Extended Bose–Hubbard model on the lattice of corner-sharing octahedra at fixed chemical potential: moment bootstrap

Each site of the infinite lattice of corner-sharing octahedra (the anion sites of a cubic perovskite) holds any number of bosons, n = b†b. A site has 8 neighbours.
H = −Σ_⟨ij⟩ (b_i†b_j + h.c.) + 2 Σ_⟨ij⟩ n_i n_j + 30 Σ n_i(n_i − 1) − 35 Σ n_i.
Bound e, the lowest energy per site over all particle numbers.

Bounds and proved ranges are rounded outwards (lower ends down, upper ends up). Gaps come from the rounded bounds.

For a first lower bound, dropping (b_i − b_j)†(b_i − b_j) ≥ 0 and n_i n_j ≥ 0 from every bond leaves 30n(n − 1) − 43n on each site. For n = 0, 1, 2, … this convex function starts 0, −43, −26, 51, so e ≥ −43.

Trial states give the upper bounds −27 from mean-field theory, which has n = 1; −27.091 from a product of clusters of 4 sites. A pair gas starts from n = 1 everywhere, with energy −27. Exciting a bond to the normalized first-order correction to its two sites costs Δ = 58, with matrix element τ = 2. Let ψ be the square root of a distribution that excites disjoint bonds with weight y² each, y = 0.034. As ψ ≥ 0 and no off-diagonal element of H is positive, other hops can be dropped, and a bond that is excited with probability w adds at most w(Δ − 2τ/y). The monomer–dimer recursion gives w ≥ 0.001136. With 4 bonds per site that adds at most −0.271, so e ≤ −27.271.

The bootstrap works with the moments of a large periodic lattice's ground state, which stays a ground state when averaged over the space group, complex conjugation and the global phase. Let 1 be a neighbour of site 0, and average over the choices. Then
e = −35⟨n⟩ + 30⟨b†²b²⟩ − 8⟨b₀†b₁⟩ + 8⟨n₀n₁⟩.
Minimizing this under constraints that the ground state obeys gives a lower bound. For any operators O, the matrix ⟨O†O′⟩ is positive (positivity), and ⟨[H, O]⟩ = 0 (stationarity). As no O can lower the energy, the matrix G(O, O′) = ½⟨O†[H, O′] + O′†[H, O]⟩ is positive too (stability). For example,
G(b, b) = 35⟨n⟩ − 60⟨b†²b²⟩ + 8⟨b₀†b₁⟩ − 16⟨n₀n₁⟩
G(b†, b†) = −35 + 101⟨n⟩ + 60⟨b†²b²⟩ − 8⟨b₀†b₁⟩ + 16⟨n₀n₁⟩
G(n, n) = 8⟨b₀†b₁⟩
G(b², b²) = 10⟨b†²b²⟩ − 120⟨b†³b³⟩ + 16⟨b₀†²b₀b₁⟩ − 32⟨b₀†²b₁†b₀²b₁⟩
G(b†b², b†b²) = −25⟨b†²b²⟩ − 145⟨b†³b³⟩ − 60⟨b†⁴b⁴⟩ + 16⟨b₀†²b₀b₁⟩ − 16⟨b₀†²b₁†b₀²b₁⟩ + 8⟨b₀†³b₀²b₁⟩ − 16⟨b₀†³b₁†b₀³b₁⟩
G(b†², b†²) = −20 + 744⟨n⟩ + 710⟨b†²b²⟩ + 120⟨b†³b³⟩ − 32⟨b₀†b₁⟩ + 128⟨n₀n₁⟩ − 16⟨b₀†²b₀b₁⟩ + 32⟨b₀†²b₁†b₀²b₁⟩
G(b, b†b²) = −25⟨b†²b²⟩ − 60⟨b†³b³⟩ + 8⟨b₀†²b₀b₁⟩ − 16⟨b₀†²b₁†b₀²b₁⟩

The first rung is positivity for the operators 1, b₀², b₀³, and b, b† and n on site 0 and its 8 neighbours. Later rungs add stationarity and stability, which grow with the moments in use, and these groups of operators with their adjoints (not counting any that the first rung has):
hops (16 operators): b_i†b_j, n_j on bonds at site 0
cubics (82 operators): b_i, n_i b_i, n_i b_j, b_i†b_j² on the hops' bonds
pairs (33 operators): b_i², b_i b_j there
quartics (49 operators): b_i†²b_i², b_i†²b_i b_j, n_i n_j there
integers: ⟨O†(n₀ − m)(n₀ − m − 1)O′⟩ is positive, for m = 0…3 and O of degree 2 or less
Each dual certificate is checked in interval arithmetic. Its residual is controlled by a priori bounds ⟨b†ᵏbᵏ⟩ ≤ 1.8, 1.3, 0.36, 0.14, … for k = 1, 2, …, which follow from G(bᵏ, bᵏ) ≥ 0.

Each row keeps the earlier constraints. Where there was a choice, the first column shows the gap that each candidate would leave, and the best was taken. Gaps to −27.271 are relative to the size of the best trial state's retained hopping energy, which is 0.535.
gap if added | added | moments | largest matrix | e ≥ | gap | seconds (other candidates excluded)
– | first rung | 13 | 10 | −35.001 | 1445% | 0.03
– | stationarity and stability | 47 | 10 | −35.001 | 1445% | 0.02
hops 276%, cubics 96%, pairs 1445%, quartics 1445%, integers 920% | cubics | 125 | 50 | −27.787 | 96% | 0.1
hops 63%, pairs 87%, quartics 67%, integers 95% | hops | 233 | 50 | −27.606 | 63% | 0.2
pairs 56%, quartics 49%, integers 46% | integers | 368 | 50 | −27.516 | 46% | 0.5
pairs 45%, quartics 40% | quartics | 1506 | 75 | −27.483 | 40% | 10
– | pairs | 1509 | 75 | −27.480 | 39% | 15
The last rung has 41 stationarity equations. Its gap is 166% without stability, 50% without cubics, 45% without quartics, 44% without hops, 42% without integers, 40% without pairs and still 39% without stationarity.

Some optimal moments of the first and last rungs follow. They are uncertified, and quantities at an optimum use their unrounded values. Extremizing a moment on the last rung, with the energy held below the best trial state's, proves a range for it. A dash marks a first-rung moment that isn't in e, or a range that wasn't calculated.
moment | first rung | last rung | proved range
⟨n⟩ | 1.000 | 0.998 | 0.970 to 1.005
⟨b†²b²⟩ | 0.000 | 0.027 | 0.008 to 0.036
⟨b₀†b₁⟩ | 1.00 | 0.16 | 0.06 to 0.21
⟨n₀n₁⟩ | 1.000 | 0.991 | –
⟨b†³b³⟩ | – | 0.0002 | –
At the last optimum, G(b, b†b²)² ≤ G(b, b) G(b†b², b†b²) reads 0.368² ≤ 18.8 × 0.296. The bounds leave open whether the density is exactly 1. In all, −27.480 ≤ e ≤ −27.271. Fitted to the last rung's moments, the operator A ≈ b₀ − 2.52n₀b₀ + 1.04 Σ_j b_j − 0.11n₀ Σ_j b_j − 3.26 Σ_j n_j b_j has ⟨A†A⟩ = 0.0032 before rounding, against 1.0 for its first term alone, so its square is a nearly tight constraint.

With stationarity, stability, cubics, hops and integers added, at other chemical potentials:
coefficient of Σ n | e ≥ | trial state's e | ⟨n⟩
−5 | −3.58 | −2.93 | 0.33 to 0.61
−20 | −13.49 | −12.64 | 0.67 to 0.99
−50 | −42.51 | −42.27 | 0.986 to 1.034
−65 | −58.84 | −57.72 | 1.01 to 1.35